Closing an energy window from both sides: 11 electrons in 8 orbitals of HOCH₂···H···SH with H1 2.39 Å from C and 1.33 Å from S

The reacting complex HOCH₂···H···SH, with H1 2.39 Å from C and 1.33 Å from S, in a straight line. We keep 11 electrons in 8 localized ROHF/def2-SVP orbitals of the doublet, and freeze the other 24. Filled in the mean field: 1 = sp(S), 2 = σ(S–H8), 3 = σ(H1–S), 4 = p(O), 5 = p(S). Half filled: 6 = sp(C). Empty: 7 = σ*(S–H8), 8 = σ*(H1–S).

H = Σ h_pq E_pq + ½ Σ (pq|rs)(E_pq E_rs − δ_qr E_ps), where E_pq = a_p†a_q + b_p†b_q, and a and b annihilate up and down electrons. Our bounds are for this finite model, defined by these rounded integrals, with h_pq = h_qp, (pq|rs) = (qp|rs) = (rs|pq) and all others zero. Repulsion integrals under 15 were replaced by their mean field. All energies are in millihartree.
h11 = −3849, h22 = −3917, h33 = −4069, h44 = −2599, h55 = −3601, h66 = −2428, h77 = −3116, h88 = −3237, h12 = −208, h13 = −208, h14 = −3, h16 = −8, h17 = −75, h18 = 94, h23 = −157, h24 = −2, h26 = 2, h27 = −335, h28 = 90, h34 = 8, h36 = 140, h37 = −89, h38 = 232, h46 = −16, h67 = 2, h68 = −169, h78 = −68
(11|11) = 573, (11|22) = 365, (11|33) = 365, (11|44) = 116, (11|55) = 451, (11|66) = 146, (11|77) = 384, (11|88) = 379, (22|22) = 639, (22|33) = 361, (22|44) = 112, (22|55) = 397, (22|66) = 150, (22|77) = 547, (22|88) = 350, (33|33) = 637, (33|44) = 153, (33|55) = 398, (33|66) = 220, (33|77) = 353, (33|88) = 547, (44|44) = 722, (44|55) = 120, (44|66) = 353, (44|77) = 113, (44|88) = 155, (55|55) = 470, (55|66) = 156, (55|77) = 384, (55|88) = 380, (66|66) = 559, (66|77) = 149, (66|88) = 230, (77|77) = 526, (77|88) = 342, (88|88) = 527
(12|12) = 19, (13|13) = 19, (15|15) = 78, (17|17) = 45, (18|18) = 43, (25|25) = 27, (27|27) = 129, (28|28) = 15, (35|35) = 27, (37|37) = 16, (38|38) = 129, (46|46) = 39, (57|57) = 20, (58|58) = 20
(11|16) = 15, (11|17) = −21, (11|18) = 19, (11|27) = 84, (11|36) = −24, (11|38) = −81, (11|68) = 30, (11|78) = 25, (22|12) = 31, (22|17) = 64, (22|23) = 20, (22|27) = −46, (22|28) = −18, (22|36) = −21, (22|37) = 28, (22|38) = −57, (22|68) = 25, (33|13) = 31, (33|18) = −64, (33|23) = 19, (33|27) = 60, (33|28) = −29, (33|36) = −28, (33|37) = 18, (33|38) = 50, (33|46) = −15, (33|68) = 29, (44|38) = 20, (44|46) = 94, (44|68) = −28, (55|12) = 19, (55|13) = 19, (55|27) = 68, (55|36) = −24, (55|38) = −65, (55|68) = 28, (66|18) = −17, (66|36) = 25, (66|38) = 41, (66|46) = −48, (66|68) = −52, (77|17) = 40, (77|27) = −54, (77|36) = −20, (77|37) = 18, (77|38) = −56, (77|68) = 24, (88|18) = −42, (88|27) = 58, (88|28) = −19, (88|36) = −18, (88|38) = 62, (88|46) = −17, (88|68) = 27
(12|17) = 24, (12|18) = 15, (12|27) = 16, (13|17) = −15, (13|18) = −24, (13|38) = −16, (15|25) = 22, (15|35) = 22, (15|57) = 16, (15|58) = −17, (17|18) = 20, (25|57) = 19, (27|38) = −22, (35|58) = −19

We want a narrow window on the energy E of the lowest doublet. Is the lower bound or the trial state more at fault? The variational 2-RDM (two-electron reduced density matrix) lower bound, or bootstrap, is a semidefinite program. Its unknowns are the one- and two-body moments (expectation values), and it minimizes ⟨H⟩ under conditions that the true state meets. The moments that it finds, the minimizer, need not be those of any state. They can be taken real, and averaged over spin rotations and the changes of orbitals' signs that leave H unchanged. For an open shell, averaging over rotations makes the program smaller but the bound weaker. We start with the sum rules ⟨N⟩ = 11, ⟨E_pq N⟩ = 11⟨E_pq⟩ and ⟨S²⟩ = ¾, and with ⟨O†O⟩ ≥ 0 for every O that removes two electrons (the P condition), adds two (Q) or moves one (G). At each step we try further conditions, going on to larger ones, up to a limit, if none gains much. We shortlist them by their results, and from that list keep the cheapest that gains at least nine tenths as much as the best. We then try some larger trial states, and take the smallest that would gain more than that condition did. As if full CI were out of reach, we allow at most 856 coefficients.

For orbital 1, say, α1 = a1†a1, β1 = b1†b1, α1′ = 1 − α1, S1 is its spin, and z1, s1 and d1 project on zero, single and double occupation. A configuration lists the number of electrons in each orbital. The upper bound comes from a cheap configuration-interaction (CI) trial state, here CI in the configurations 22222100, 20222120, 22022102, 21122111, 02222120, 02222102 and 02222111, at −22460.255. Its main configurations, with their weights rounded down, are 22222100 98.2%, 20222120 0.77%, 22022102 0.72%, 02222120 0.06%, 02222102 0.05%, 21122111 0.04%. We start from the minimizer's likeliest configuration, and add others, now and later, in order of their gains in perturbation theory. Numbers are computed in floating point unless they are called proved. Proved bounds are rounded outwards. Unproved energies and gains can be off by 1 in their last digit, as we round them so that they add up. Working uses the printed numbers, an expectation value given without working uses the unrounded moments, and a 0 may be a small number rounded.

Step 1. P, Q and G give −22465.630, which leaves a gap of 5.375. We show a few of the moments, rounded, in units of 10⁻⁴. We mostly pick ones that differ a lot from the trial state's, or that a test below depends on.
moment | meaning | trial state | minimizer
d8 | σ*(H1–S) doubly occupied | 78 | 113
S2·S6 | spin correlation of σ(S–H8) and sp(C) | 0 | 51
S3·S6 | spin correlation of σ(H1–S) and sp(C) | 0 | 39
S6·S7 | spin correlation of sp(C) and σ*(S–H8) | 0 | 53
S6·S8 | spin correlation of sp(C) and σ*(H1–S) | 0 | −147
E72² | a pair from σ(S–H8) to σ*(S–H8) | −1742 | −1931
E83² | a pair from σ(H1–S) to σ*(H1–S) | −1690 | −1889
Against the trial state, the minimizer changes the terms of H that move no electrons by +12.56. Among the others, it saves most on moving a pair from σ(H1–S) to σ*(H1–S) (−2.57), then a pair from σ(S–H8) to σ*(S–H8) (−2.44), then an electron from sp(C) to σ*(H1–S) (−1.91).

Erdahl's T1 condition is ⟨O†O + OO†⟩ ≥ 0 for any sum O of products of three annihilators. The three-body terms cancel. T2 is like T1, but for products of a creator followed by two annihilators. The negative eigenvalues of the whole T1 matrix, over spin orbitals, add up to −804 in those units, with most weight on products of the orbitals 368 (31%), 267 (18%), 168 (5%) and 238 (4%). Those of T2 add up to −3387, led by 8†68 (12%), 6†38 (7%), 7†67 (5%) and 8†27 (5%).

To find the numbered tests, we scan thousands of simple inequalities at the minimizer, and pick a few that it breaks, favouring short ones with a large estimated gain.

(1) The spin of σ*(H1–S) can't pair fully with sp(C) and σ*(S–H8) at once. They have spin j ≤ 1, and its product with a spin ½ is at least −(j + 1)/2. So S8·(S6 + S7) ≥ −s8.
⟨s8 + S6·S8 + S7·S8⟩ = 10 + (−147) + (−3) = −140, which is impossible. The trial state gives 5.6.

Braces limit O to some orbitals. Three sets in braces give the orbitals for each of O's three factors. Doublet or quartet limits O to that spin. We can ask that a few orbitals have a positive reduced density matrix, with only the electron numbers and spins that the other orbitals can complete. Its higher moments are new unknowns, shared with any other condition on those orbitals.
A condition's cost is its number of Lagrange multipliers: one for an equation or inequality, and r(r + 1)/2 for each spin block with r rows, which makes 6304 for P, Q and G. Its least eigenvalue is that of its matrix at the current minimizer, in the moments' units, with a row for each distinct product of operators. Its gain is the rise in the bound when we add it and solve again. A density matrix has a row for each allowed state. Higher moments are chosen to make the least eigenvalue as large as possible, even where kept conditions share them.
To search for good orbitals for a type of condition, we estimate the gains of many choices, solve with up to three of the most promising, and list the best. Other candidates may just take the orbitals of a numbered test. In all we solve with 6 conditions, and list 4.
condition | cost | least eigenvalue | gain
(1) alone | 1 | – | 0.458
density matrix of {6,7,8} | 104 | −7.0 | 0.908
quartet T1 on {1,2,3,6,7,8} | 210 | −31 | 0.370
quartet T2 on {2,6,7,8}†{2,6,7,8}{3,6,7,8} | 820 | −95 | 0.992
We keep the density matrix of {6,7,8}, and the gap falls to 4.467.

We can also lower the upper bound. The trial state has 12 coefficients, one for each spin-adapted configuration, and we try some with more.
trial state | coefficients | fall in energy
the same CI with 11222120, 12122102, 22220120 and 22220102 added | 18 | 1.751
CISD (up to two electrons moved from 22222100) | 208 | 2.712
CISDT (up to three electrons moved from 22222100) | 608 | 2.754
CI with at most three singly occupied orbitals | 728 | 2.147
We move to the same CI with 11222120, 12122102, 22220120 and 22220102 added, at −22462.006, and the gap falls to 2.716.

Step 2.
moment | meaning | trial state | minimizer
z2 | σ(S–H8) empty | 84 | 96
z3 | σ(H1–S) empty | 78 | 93
S2·S6 | spin correlation of σ(S–H8) and sp(C) | 0 | 45
S3·S6 | spin correlation of σ(H1–S) and sp(C) | 0 | −41
E83² | a pair from σ(H1–S) to σ*(H1–S) | −1754 | −1858

The negative eigenvalues of T1 add up to −427, led by 267 (19%), 368 (16%), 237 (8%) and 238 (7%). Those of T2 add up to −2203, led by 2†26 (5%), 8†27 (5%), 7†38 (5%) and 3†36 (4%).

(2) X = β2′ + β6 − α2′ takes integer values, so X(X − 1) ≥ 0.
⟨½X(X − 1)⟩ = ⟨α2′ − α2′β2′ − α2′β6 + β2′β6⟩ = 104 − 96 − 66 + 36 = −22, which is impossible. The trial state gives 4.9. Mixing in 22/26.9 ≈ 82% of the trial state would repair it, so alone it can close at most that much of the gap.

(3) The spin of σ(H1–S) can't pair fully with sp(S) and sp(C) at once. They have spin j ≤ 1. So S3·(S1 + S6) ≥ −s3.
⟨s3 + S1·S3 + S3·S6⟩ = 14 + (−4) + (−41) = −31, which is impossible. The trial state gives 5.7.

Three-positivity is ⟨O†O⟩ ≥ 0 for every O with terms of degree one and three, with the three-body moments as new unknowns.
We solve with 12 conditions, and list 8.
condition | cost | least eigenvalue | gain
(2) alone | 1 | – | 0.022
density matrix of {2,6} | 15 | −21 | 0.029
(3) for every choice of orbitals | 168 | – | 0.018
quartet T1 on {1,2,3,6,7,8} | 210 | −14 | 0.050
quartet T2 on {2,6,7,8}†{2,6,7,8}{3,6,7,8} | 820 | −19 | 0.305
density matrix of {2,3,7,8} | 847 | −0.73 | 0.699
three-positivity on {2,7,8} | 1094 | −9.3 | 0.224
quartet T2 on {1,2,3,7}†{1,3,6,7,8}{2,3,6,7,8} | 1830 | −25 | 0.501
We keep the density matrix of {2,3,7,8}, and the gap falls to 2.017.

trial state | coefficients | fall in energy
the same CI with 20022122 and 21122120 added | 21 | 0.358
the same CI with 20022122, 21122120, 21122102, 22022120, 20222102, 12222200, 22022201 and 20222111 added | 29 | 0.922
CI with a fixed number of electrons in each group of orbitals (3 in {1,6}, 2 in {2,7}, 2 in {3,8}, 2 in {4}, 2 in {5}) | 34 | −4.131
CI with at most three singly occupied orbitals | 728 | 0.396
We move to the same CI with 20022122, 21122120, 21122102, 22022120, 20222102, 12222200, 22022201 and 20222111 added, at −22462.928, and the gap falls to 1.095.

Step 3.
moment | meaning | trial state | minimizer
z1 | sp(S) empty | 18 | 24
S2·S6 | spin correlation of σ(S–H8) and sp(C) | 0 | 46
S3·S6 | spin correlation of σ(H1–S) and sp(C) | 0 | −49
S6·S7 | spin correlation of sp(C) and σ*(S–H8) | 0 | 2
E83² | a pair from σ(H1–S) to σ*(H1–S) | −1812 | −1854
Against the trial state, the minimizer changes the terms of H that move no electrons by +3.51. Among the others, it saves most on moving a pair from σ(H1–S) to σ*(H1–S) (−0.54), then an electron from sp(S) to σ(H1–S) (−0.48), then an electron from sp(C) to σ*(H1–S) (−0.40).

The negative eigenvalues of T1 add up to −218, led by 267 (35%), 368 (28%), 378 (4%) and 668 (4%). Those of T2 add up to −1085, led by 2†26 (11%), 3†36 (10%), 6†27 (8%) and 6†38 (5%).

(4) Let T = S2 + S7, the spin of σ(S–H8) and σ*(S–H8), and R = S − T. They must couple to spin ½, so T·S = ½(S² + T² − R²) is 0 if T² = 0, and otherwise has these ranges: T² = ¾, −¼ to ¾; T² = 2, −½ to 1. So T² − T·S ≥ 0.
⟨T·R⟩ = ⟨S1·S2 + S2·S3 + S2·S4 + S2·S5 + S2·S6 + S2·S8 + S1·S7 + S3·S7 + S4·S7 + S5·S7 + S6·S7 + S7·S8⟩ = −5 + (−2) + 0 + 0 + 46 + 0 + 0 + 0 + 0 + 0 + 2 + (−4) = 37
With T·S = T² + T·R, ⟨T² − T·S⟩ = ⟨−T·R⟩ = −37, which is impossible. The trial state gives 9. So alone it can close at most 37/46 ≈ 80% of the gap.

(5) X = β1′ + β2′ + β6 − α1′ − α2′ takes integer values, so X(X − 1) ≥ 0.
⟨½X(X − 1)⟩ = ⟨α1′ + α2′ − α1′β1′ + α1′α2′ − β1′α2′ − α1′β2′ + β1′β2′ − α1′β6 + β1′β6 − α2′β2′ − α2′β6 + β2′β6⟩ = 33 + 101 − 24 + 3 − 6 − 6 + 3 − 22 + 18 − 93 − 67 + 36 = −24, which is impossible. The trial state gives 6.4. So alone it can close at most 24/30.4 ≈ 79% of the gap.

We solve with 21 conditions, and list 9. From a long list like this one we also drop some at random, but never the best of all.
condition | cost | least eigenvalue | gain
(5) alone | 1 | – | 0.031
(4) alone | 1 | – | 0.033
(4) for every choice of orbitals | 28 | – | 0.038
(5) for every choice of orbitals | 168 | – | 0.033
density matrix of {1,2,6,8} | 847 | −1.7 | 0.091
quartet T2 on {1,2,3,7}†{1,3,6,7,8}{2,3,6,7,8} | 1830 | −27 | 0.200
T2 on {1,2,6,7} | 2380 | −61 | 0.051
T1 on {1,2,3,5,6,7,8} | 6958 | −43 | 0.334
T2 on {1,2,6,7,8} | 9150 | −64 | 0.098
We keep T1 on {1,2,3,5,6,7,8}, and the gap falls to 0.761.

trial state | coefficients | fall in energy
CISD (up to two electrons moved from 22222100) | 208 | 0.039
multireference CISD (up to two electrons moved from 22222100 or 20222120) | 336 | 0.310
multireference CISD (up to two electrons moved from 22222100, 20222120 or 22022102) | 459 | 0.369
CISDT (up to three electrons moved from 22222100) | 608 | 0.081
We move to multireference CISD (up to two electrons moved from 22222100, 20222120 or 22022102), at −22463.297, and the gap falls to 0.392.

Step 4.
moment | meaning | trial state | minimizer
z5 | p(S) empty | 4 | 6
S2·S6 | spin correlation of σ(S–H8) and sp(C) | 0 | 7
S3·S6 | spin correlation of σ(H1–S) and sp(C) | 0 | −10
S5·S6 | spin correlation of p(S) and sp(C) | 0 | 2
E86 | an electron from sp(C) to σ*(H1–S) | 22 | 34

The negative eigenvalues of T1 add up to −2, led by 488 (22%), 477 (22%), 668 (17%) and 267 (6%). Those of T2 add up to −314, led by 1†16 (4%), 3†36 (4%), 1†38 (4%) and 2†26 (3%).

(6) W = S2·S5 − S5·S6 vanishes unless p(S) has an unpaired electron. If only orbital 2 has one too, W ≥ −¾, and if only 6 has, W ≥ −¼. If both have, W is 0 in the quartet and ±½√3 in the doublets. So, rounding down, W ≥ −⅞ s5.
⟨⅞ s5 + S2·S5 − S5·S6⟩ = ⅞(0) + 0 − 2 = −2, which is impossible. The trial state gives 0.

We solve with 8 conditions, and list 6.
condition | cost | least eigenvalue | gain
(6) for every choice of orbitals | 336 | – | 0.002
density matrix of {1,2,3,6} | 847 | −0.20 | 0.037
quartet T2 on {1,2,3,7}†{1,3,6,7,8}{2,3,6,7,8} | 1830 | −2.7 | 0.050
three-positivity on {1,2,3,6} | 5732 | −3.4 | 0.016
T2 on {1,2,3,7,8} | 9150 | −3.0 | 0.109
doublet T2 on {1,2,3,7,8}†{1,2,3,7,8}{1,2,3,6,7,8} | 15400 | −7.4 | 0.175
We keep doublet T2 on {1,2,3,7,8}†{1,2,3,7,8}{1,2,3,6,7,8}, and the gap falls to 0.217.

trial state | coefficients | fall in energy
the same CI with 01122122, 02220122 and 12220121 added | 464 | 0.005
the same CI with 01122122, 02220122, 12220121, 12220112, 21120122, 02212202, 01222112 and 02122121 added | 473 | 0.008
The condition gained more, so the trial state stays.

We stop here, as the gap is under 0.3.

T2′ extends T2 by letting each of its two squares add its own single annihilators, on any of the same orbitals, to O.
These four additions cost 23309. Leaving out each addition in turn would lose 0.044, 0.028, 0.114 and 0.175. For comparison, with the last trial state, P, Q and G would leave 0.693 with all of T1 at a cost of 15792, or 0.022 with all of T2′ at a cost of 164856.

For the member of the multiplet with Sz = S, which S₊ annihilates, instead of the average over rotations, P, Q and G alone would cost 18200 and leave an energy gap of 1.073.

For the conditions that we kept, the Lagrange multipliers write H as a constant plus terms with nonnegative expectation values (a sum-of-squares certificate, too long to print). Rounding them and the trial state, checking in exact arithmetic and rounding the result outwards proves −22463.515 ≤ E ≤ −22463.297.
Evaluating the certificate in the trial state shows where the remaining gap is, rounded so as to add up: 0.014 in P, 0.036 in Q, 0.055 in G, 0.024 in the density matrix of {6,7,8}, 0.004 in the density matrix of {2,3,7,8}, 0.041 in T1 on {1,2,3,5,6,7,8} and 0.043 in doublet T2 on {1,2,3,7,8}†{1,2,3,7,8}{1,2,3,6,7,8}. Full CI, which is affordable here, gives −22463.307, so 0.010 of the gap is the trial state's own error.